23 particles with the Yukawa repulsion exp(−2r)/r in a periodic 2D cell

23 identical classical particles lie in a periodic cell of area 23, which is a 60° rhombus. They and their images interact by v(r) = exp(−2r)/r. Enclose e₀, the least value of the energy per particle e.

Bounds, including those on the frustration, are rounded outwards (lower ones down, upper ones up). Gaps come from the printed bounds.

The edges are 5.153, 5.153, and the wave exp(2πik·x) with indices (n₁ n₂) has k² = q/19.919, where q = n₁² + n₂² − n₁n₂. Take Ewald's split v = s + w with s = ∫ exp(−τr²) exp(−1/τ) dτ/√(πτ) over τ > π, and let a hat denote the Fourier transform. Then e = b + ½ Σ s(r) + ½ Σ m ŵ(k). The first sum is over a particle's partners and images, averaged over particles, and the second over k ≠ 0, with m = |Σ exp(2πik·x)|²/529. The constant is b = [ŵ(0) − w(0)]/2 = 0.36505. Both sums are nonnegative, so e₀ ≥ 0.3650.

A Bravais lattice fits if its reciprocal basis has integer indices with determinant ±23. The best found are:
basis | q | first three r (partners) | ½ Σ s | ½ Σ m ŵ | e, at most
(5 2) (1 5) | 19, 21 | 0.977 (2), 1.027 (2), 1.363 (2) | 0.019443 | 0.016749 | 0.40125
(1 4) (6 1) | 13, 31 | 0.808 (2), 1.248 (2), 1.399 (2) | 0.04324 | 0.03525 | 0.4436
(1 3) (8 1) | 7, 57 | 0.593 (2), 1.186 (2), 1.692 (2) | 0.190 | 0.138 | 0.694
(1 2) (12 1) | 3, 133 | 0.388 (2), 0.776 (2), 1.164 (2) | 0.78 | 0.46 | 1.61
The best of 304 numerical descents is lower by 0.00279. A particle's nearest partners average 0.26 at 0.96, 1.3 at 0.98–1.00, 1.83 at 1.03–1.06, 0.52 at 1.11, 0.78 at 1.14–1.16 and 0.26 at 1.17, and its verified energy gives e₀ ≤ 0.39846.

Following Delsarte and Yudin, move a function g(x) = Σ g_k cos(2πk·x)/23 from the first sum to the second. Both stay nonnegative if g lies below s summed over images and g_k ≥ −ŵ(k), and the bound rises by [g₀ − g(0)]/2. Linear programs find g, and Taylor bounds on boxes prove the inequality. Gaps are relative to the 0.0334 between b and the upper bound. Unused waves have g_k = 0, so their ½ Σ m ŵ is dropped, which is listed for the best trial on the same scale. The relaxed (dual) optimum can give an unused wave an impossible m ≤ −0.002, and the first with k² < 5.5 is named.
q up to | waves | lower bound | gap | dropped | violated | seconds
4 | 18 | 0.3674 | 93% | 46% | m(3 2) = −0.29 | 0.06
13 | 54 | 0.3786 | 59% | 43% | m(4 4) = −0.36 | 0.1
21 | 84 | 0.3857 | 38% | 7.0% | m(6 5) = −0.10 | 0.2
43 | 162 | 0.39406 | 13% | under 0.1% | m(7 7) = −0.16 | 0.1
64 | 240 | 0.39440 | 12% | under 0.1% | m(9 7) = −0.0052 | 0.2
100 | 366 | 0.39443 | 12% | under 0.1% | m(11 9) = −0.060 | 0.3
So 0.39443 ≤ e₀ ≤ 0.39846.

Some waves of the best certificate, with m averaged over those related by symmetry (uncertified; 0 means zero within the solvers' tolerance):
indices | number | q | k | ŵ | ŵ + g_k | m, relaxed | m, trial
(1 1) | 6 | 1 | 0.224 | 0.846 | 0.883 | 0 | 3×10⁻⁵
(2 1) | 6 | 3 | 0.388 | 0.415 | 0.429 | 0 | 0.0001
(2 2) | 6 | 4 | 0.448 | 0.306 | 0.314 | 0 | 5×10⁻⁶
(3 2) | 12 | 7 | 0.593 | 0.136 | 0.128 | 0 | 7×10⁻⁵
(3 3) | 6 | 9 | 0.672 | 0.0837 | 0.0717 | 0 | 0.0011
(4 2) | 6 | 12 | 0.776 | 0.0423 | 0.0287 | 0 | 5×10⁻⁵
(4 3) | 12 | 13 | 0.808 | 0.0340 | 0.0205 | 0 | 0.0028
(4 4) | 6 | 16 | 0.896 | 0.0180 | 0.00477 | 0 | 0.0050
(5 3) | 12 | 19 | 0.977 | 0.00976 | 0 | 0.0028 | 0.031
(5 4) | 12 | 21 | 1.027 | 0.00656 | 0 | 0.22 | 0.26
(5 5) | 6 | 25 | 1.120 | 0.00301 | 0 | 0.50 | 0.16
(6 3) | 6 | 27 | 1.164 | 0.00206 | 0 | 0.058 | 0.019
(6 4) | 12 | 28 | 1.186 | 0.00170 | 0 | 0.0057 | 0.044
(6 5) | 12 | 31 | 1.248 | 0.000971 | 0.00021 | 0 | 0.051
Over all waves, and from unrounded values, the trial's ½ Σ (ŵ + g_k) m is 40% of the gap, with 9% from (4 3), and its pairs' s − g is the rest.

The infinite triangular crystal has e = 0.393543. This cell provably frustrates it, by between 0.00088 and 0.0050 per particle.